A renormalized lower bound for a spin-½ chain with YIY, XX, XZ and ZX terms

Each site n ∈ ℤ has a spin ½, with Pauli matrices Xₙ, Yₙ, Zₙ, and

H = Σₙ [−YₙYₙ₊₂ − 1.5 XₙXₙ₊₁ − 0.5 (XₙZₙ₊₁ + ZₙXₙ₊₁)].

Bound the ground-state energy per site, e, by consistent marginals that a matrix-product tensor compresses.

Bounds are rounded outwards (lower ones down, upper ones up). Gaps come from the printed numbers.

Take the matrix-product state with A(↑) = [[−11, 4], [−4, −7]] and A(↓) = [[15, 3], [−3, 9]]. On the entries 11, 12, 22 of a symmetric M, its transfer map M → ΣAMAᵀ is [[346, 2, 25], [−1, 187, −1], [25, 2, 130]], with leading eigenvalue 348.84. Contracting with the left and right fixed points [[0.898, 0.006], [0.006, 0.102]] and [[0.898, −0.006], [−0.006, 0.102]] (shown rounded) gives ⟨YₙYₙ₊₂⟩ = 0.10906, ⟨XₙXₙ₊₁⟩ = 0.86248, ⟨XₙZₙ₊₁⟩ = 0.30326 and ⟨ZₙXₙ₊₁⟩ = 0.30326, so e ≤ −1.7060. Bond dimension χ = 48 gives e ≤ −1.7348. The best product state found has −1.6514, which puts the correlation energy at about 0.0834. Gaps to −1.7348, in brackets below, are fractions of that.

Minimizing the energy over density matrices of a window whose left and right marginals agree gives e ≥ −1.937 on 3 sites (242%), −1.937 on 4 (242%), −1.765 on 5 (36%), −1.764 on 6 (35%) and −1.746 on 7 (13%), the last in 1 s.

Beyond six sites, keep only ω = (1⊗W⊗1)ρ(1⊗W⊗1)ᵀ, of side 4χ², where W sends the inner spins to the product of their matrices: ↑↑ → [[105, −72], [72, 33]], ↑↓ → [[−177, 3], [−39, −75]], ↓↑ → [[−177, 39], [−3, −75]], ↓↓ → [[216, 72], [−72, 72]], and so on. If R and L multiply in one more spin's matrix on the right and on the left, the next length's ω′ ⪰ 0 has tr_right ω′ = (1⊗R)ω(1⊗R)ᵀ and tr_left ω′ = (L⊗1)ω(L⊗1)ᵀ. The true state meets all these conditions whatever the tensor, so each entry below is a lower bound on e. A column ends when it stalls, closes the gap or grows costly.

sites | side of ρ | the tensor above | a χ = 3 tensor with energy −1.7305 | a χ = 4 tensor with energy −1.7346
8 | 256 | −1.751 (19%), 0.2 s | −1.747 (15%), 0.5 s | −1.746 (13%), 2 s
12 | 4096 | −1.750 (18%), 0.2 s | −1.746 (13%), 1 s | −1.7371 (2.8%), 9 s
16 | 65536 | −1.750 (18%), 0.3 s | −1.746 (13%), 2 s | −1.7366 (2.2%), 17 s
24 | 2²⁴ | not run | not run | −1.7365 (2.0%), 36 s

Compression leaves a gap of 0.0017 at best in this table, 6.6 times smaller than the 0.0112 of seven full sites. A random χ = 2 tensor gives −1.762 (33%) on 12 sites. Altogether −1.7365 ≤ e ≤ −1.7348. The lower bound comes from the table's entry for 24 sites and χ = 4, and the upper from the state with χ = 48, by separate certificates that are not printed.

uncertified mean | optimum on 24 sites, χ = 4 | a trial state of large χ
YₙYₙ₊₂ | 0.1776 | 0.1690
XₙXₙ₊₁ | 0.8559 | 0.8598
XₙZₙ₊₁ | 0.2750 | 0.2761
ZₙXₙ₊₁ | 0.2750 | 0.2761